Sum-rule bounds on the polarizability of plumbane

Plumbane, PbH₄, is a regular tetrahedron with twofold axes x, y and z. It has Pb–H = 1.77 Å. Ĥ is the Coulomb Hamiltonian of 8 electrons (18 more are frozen) in 8 orbitals: 2a₁² 3t₂⁶ of Hartree–Fock (RHF) in def2-TZVPD (whose core potential replaces a further 60 electrons, not counted in the labels), and the 4 virtual combinations spanning their coupled response to an electric field along z. Its rounded integrals define a finite-basis problem, not the continuum one. Energies are in Eh, with totals counted from E(RHF) = −194.075 Eh. The Fock levels are 2a₁ −0.712, 3t₂ −0.430, v₁ 0.115, v₂ 0.157 and v₃ 0.254. Percentages are uncertified weights of vectors in excitations i → a of the RHF determinant (only the largest are listed).

ψ is the lowest of 468 ¹A states (in D₂). An excited state n, at ω above it, has strength s = |⟨n|Z|ψ⟩|², where Z sums the electrons' coordinates. Bound α_zz = 2Σs/ω in atomic units, from the sums m_k = Σsωᵏ, which are expectation values in ψ, and a sharp floor under ω. Bounds are rounded outwards. Widths are taken from the printed bounds; other table entries, intermediate steps and diagnostics use unrounded values.

Z takes ψ into 432 excited ¹B₁ states, as 52% 3t₂ → v₂ and 43% 3t₂ → v₁. The lowest (92% 3t₂ → v₁) has ω ≥ Δ = 0.347. Both ψ and Δ come from an untimed diagonalization, and are then verified. The sums are m₀ = 9.32099, m₁ = 3.60727, m₂ = 1.43036 and m₃ = 0.602695. Putting every ω at Δ gives Unsöld's α_zz ≤ 2m₀/Δ = 18.642/0.347 ≈ 53.8. The mean is a₁ = m₁/m₀ = 0.38701, so by convexity α_zz ≥ 18.642/0.38701 ≈ 48.1. With the variance b₁² = m₂/m₀ − a₁² ≈ 0.00368, the worst case is a 2×2 matrix with elements a₁, b₁ and a* that has one level at Δ. That needs a* = 0.347 + 0.00368/(0.38701 − 0.347) ≈ 0.4390, so α_zz ≤ 18.642/(0.38701 − 0.00368/0.4390) ≈ 49.3. From m₃ the true element is a₂ ≈ 1.045, and 18.642/(0.38701 − 0.00368/1.045) ≈ 48.61 is a lower bound again. In general the sums through m_2k fix k Lanczos steps, and α_zz = 2m₀/(a₁ − b₁²/(a₂ − b₂²/…)). As the derivatives of 1/ω alternate in sign, this is too low when cut off after a_k (Gauss), and too high when closed by the a* that puts a pole at Δ (Radau):
k | a_k | b_k | a* | α_zz ≥ | ≤ | width/middle
1 | 0.3870 | 0.06068 | 0.4390 | 48.1 | 49.3 | 2.5%
2 | 1.045 | 0.4147 | 0.6310 | 48.61 | 48.78 | 0.35%
3 | 1.064 | 0.4647 | 0.8460 | 48.694 | 48.728 | 0.070%
4 | 1.238 | 0.5696 | 1.174 | 48.7143 | 48.7220 | 0.016%

The 4 steps take 0.4 ms. At k = 2, Gauss puts the rounded strengths 9.244 at 0.381 and 0.077 at 1.050, and Radau 3.947 at 0.347, 5.344 at 0.411 and 0.029 at 1.304. The uncertified spectrum's main lines are 2.57 at 0.347 (92% 3t₂ → v₁) and 6.65 at 0.395 (93% 3t₂ → v₂). Radau's pole at Δ gives 47% of its bound, and the real level 30% of α_zz. The upper side has 31% of the unrounded slack. The oscillator strengths sum to 2m₁ = 7.21, against 8 active electrons.

For comparison, coupled Hartree–Fock with all explicit electrons and all of def2-TZVPD gives α_zz = 49.2 (uncertified). At a frequency ν < 0.347, 2/ω becomes 1/(ω − ν) + 1/(ω + ν). At k = 4, the ν² coefficient of α_zz lies in [338.28, 339.15], and α_zz(ν) in:
ν | k = 1 | k = 2 | k = 4
0.1 | [51.6, 53.2] | [52.19, 52.47] | [52.353, 52.373]
0.21 | [68.2, 73.7] | [69.6, 71.1] | [70.36, 70.57]
0.31 | [134, 206] | [142, 173] | [150, 162]

Changing Pb–H from 1.77 Å, with new orbitals:
Pb–H | Δ | m₀ | a₁ | b₁ | α_zz at k = 1 | at k = 4
1.50 Å | 0.401 | 8.111 | 0.4384 | 0.0473 | [37.00, 37.42] | [37.2048, 37.2072]
2.10 Å | 0.250 | 11.16 | 0.3161 | 0.0859 | [70.6, 75.6] | [73.371, 73.423]
2.40 Å | 0.166 | 12.92 | 0.2615 | 0.107 | [98.8, 116.7] | [109.57, 109.90]
2.80 Å | 0.090 | 15.11 | 0.2098 | 0.127 | [144, 219] | [194.3, 197.4]

So α_zz rises at each step from 1.50 Å to 2.80 Å.